Order of two Bloch levels at k = (0, 1, 0) in a face-centred orthorhombic lattice with space group Fmm2

A particle in the infinite continuum has H = −∇² + V, with

V = −0.8 C₁ − 1.5 C₂ + 0.5 C₃
C₁ = cos 2x
C₂ = cos x cos y sin z
C₃ = sin 2z

The coordinates are the phases bᵢ·r of the conventional cell's reciprocal basis, so ∇² = ∂x² + 1.5∂y² + 2∂z², with energies in units of ħ²b₁²/2m. Reciprocal vectors G = (h, j, l) have integer entries that are all even or all odd, and |G|² = h² + 1.5j² + 2l².

At Bloch vector k = (0, 1, 0), sector A is even under (x, y, z) → (−x, y, z) and (x, −y, z). Sector B is even under (−x, y, z), and odd under (−x, −y, z). Bound their lowest levels, E_A and E_B, and Δ = E_B − E_A.

Bounds are rounded outwards (lower ones down, upper ones up). Percentages and bounds on Δ come from the printed numbers.

Term by term V ≥ −(0.8×1 + 1.5×1 + 0.5×1) = −2.8, and subdividing the cell proves V ≥ v = −2.55.

Sector A has symmetrized waves of kinetic energy 1.5, 3, 3, …, of which ten are needed.

function | kinetic energy t | mean square
f₁ = cos y | 1.5 | 1/2
f₂ = cos x cos z | 3 | 1/4
f₃ = cos x sin z | 3 | 1/4
f₄ = cos 2x cos y | 5.5 | 1/4
f₅ = cos x cos 2y sin z | 9 | 1/8
f₆ = cos y cos 2z | 9.5 | 1/4
f₇ = cos y sin 2z | 9.5 | 1/4
f₈ = cos 3x sin z | 11 | 1/4
f₉ = cos 2x cos y cos 2z | 13.5 | 1/8
f₁₀ = cos x cos 3z | 19 | 1/4

C₁f₁ = f₄
C₂f₁ = (1/2) f₃ + (1/2) f₅
C₃f₁ = f₇
Vf₁ = −0.75 f₃ − 0.8 f₄ − 0.75 f₅ + 0.5 f₇
C₁f₃ = (1/2) f₃ + (1/2) f₈
C₂f₃ = (1/4) f₁ + (1/4) f₄ − (1/4) f₆ − (1/4) f₉
C₃f₃ = (1/2) f₂ − (1/2) f₁₀
Vf₃ = −0.375 f₁ + 0.25 f₂ − 0.4 f₃ − 0.375 f₄ + 0.375 f₆ − 0.4 f₈ + 0.375 f₉ − 0.25 f₁₀

So f₁ has energy θ = 1.5, and squared couplings (after normalization) w₃ = 0.75²/2 = 0.28125, w₄ = 0.8²/2 = 0.32, w₅ = 0.75²/4 = 0.140625 and w₇ = 0.5²/2 = 0.125. Orthogonal to f₁ and f₃, H ≥ t + v ≥ 3 − 2.55 = 0.45. So E = 0.41 is a lower bound if the Schur complement of H − E on f₁ and f₃ is nonnegative. Each other function lowers that by at most the product of its couplings over t + v − E, which leaves 1/2 × [[a, b], [b, c]], with
a = 1.09 − 0.32/2.54 − 0.140625/6.04 − 0.125/6.54 ≥ 0.921
c = 1.095 − 0.03125/0.04 − 0.0703125/2.54 − 0.0703125/6.54 − 0.08/8.04 − (9/256)/10.54 − 0.03125/16.04 ≥ 0.26
|b| = |−0.375 − 0.15/2.54| ≤ 0.435
As a > 0 and ac ≥ b², E_A ≥ 0.41. From above, f₁ + u f₃ has energy (1.5 − 0.75 u + 1.3 u²)/(1 + 0.5 u²), and u = 0.57 gives E_A ≤ 1.29.

Sector B starts at t = 1.5, 5.5, 9, …, of which seven are needed.

function | t | mean square
g₁ = sin y | 1.5 | 1/2
g₂ = cos 2x sin y | 5.5 | 1/4
g₃ = cos x sin 2y sin z | 9 | 1/8
g₄ = sin y sin 2z | 9.5 | 1/4
g₅ = cos 2x sin y sin 2z | 13.5 | 1/8
g₆ = cos 3x sin 2y sin z | 17 | 1/8
g₇ = cos 4x sin y | 17.5 | 1/4

C₁g₁ = g₂
C₂g₁ = (1/2) g₃
C₃g₁ = g₄
Vg₁ = −0.8 g₂ − 0.75 g₃ + 0.5 g₄
C₁g₂ = (1/2) g₁ + (1/2) g₇
C₂g₂ = (1/4) g₃ + (1/4) g₆
C₃g₂ = g₅
Vg₂ = −0.4 g₁ − 0.375 g₃ + 0.5 g₅ − 0.375 g₆ − 0.4 g₇

Here θ = 1.5, and w₂ = 0.8²/2 = 0.32, w₃ = 0.75²/4 = 0.140625 and w₄ = 0.5²/2 = 0.125. Keeping g₁ and g₂, with E = 1.366 below 9 − 2.55:
a = 0.134 − 0.140625/5.084 − 0.125/5.584 ≥ 0.0839
c = 2.067 − (9/256)/5.084 − 0.0625/9.584 − (9/256)/13.084 − 0.08/13.584 ≥ 2.0449
|b| = |−0.4 − 0.0703125/5.084| ≤ 0.4139
As a > 0 and ac ≥ b², E_B ≥ 1.366. From above, g₁ + u g₂ has energy (1.5 − 0.8 u + 2.75 u²)/(1 + 0.5 u²), and u = 0.2 gives E_B ≤ 1.422.

So far 0.076 ≤ Δ ≤ 1.012, which already puts A lower. Now let P project on a sector's n functions of least kinetic energy, listed above or not. Ritz's upper bound ignores the rest. Schur's lower bound keeps the couplings to them, but lowers V to −2.55 among them. Aronszajn's lowers W = V + 2.55 ≥ 0 to WP(PWP)⁻¹PW, and also bounds the second level, which Temple's inequality needs.

sector | n | Ritz (upper) | Schur | Aronszajn | Temple | (upper − best lower)/splitting | time
A | 1 | 1.50 | 0.20 | 0.31 | no bound | 474% | 5 ms
A | 3 | 1.28 | 1.00 | 1.03 | 0.61 | 99.7% | 5 ms
A | 8 | 1.1398 | 1.1292 | 1.1297 | 1.0668 | 4.0% | 5 ms
A | 19 | 1.131441 | 1.131366 | 1.131368 | 1.130170 | 0.029% | 5 ms
A | 42 | 1.1313740 | 1.1313728 | 1.1313728 | 1.1313438 | 0.00048% | 8 ms
B | 1 | 1.50 | 1.26 | 1.27 | 1.16 | 92% | 4 ms
B | 4 | 1.399 | 1.375 | 1.375 | 1.365 | 9.6% | 4 ms
B | 9 | 1.38273 | 1.38214 | 1.38215 | 1.38075 | 0.23% | 5 ms
B | 21 | 1.3822259 | 1.3822209 | 1.3822209 | 1.3821913 | 0.0020% | 5 ms

Hence 0.2508469 ≤ Δ ≤ 0.2508531, and A is lower. Among all the levels at this k (uncertified), E_A is band 1 and E_B is band 2.

First-order perturbation theory gives Δ = 0, missing the splitting. Second order gives 1.5 − 0.28125/1.5 − 0.32/4 − 0.140625/7.5 − 0.125/8 ≈ 1.19813 for A, which is provably too high, by about 27% of |Δ|. For B it gives 1.5 − 0.32/4 − 0.140625/7.5 − 0.125/8 ≈ 1.38563, which is provably too high, by about 1.4% of |Δ|.

Against E_A ≈ 1.13137, at n = 8 the Ritz value, 1.13979, is 0.00842 too high and the Schur bound, 1.12925, is 0.00212 too low. The omitted part of the state has mean kinetic energy 12 and mean potential −0.5 (uncertified), where the bound assumes −2.55. Giving every omitted function the least of their kinetic energies, 11, makes the Schur bound 1.12675, which multiplies its error by 2.2. Using the floor −2.8 instead makes the Schur bound 1.12892, which multiplies its error by 1.2.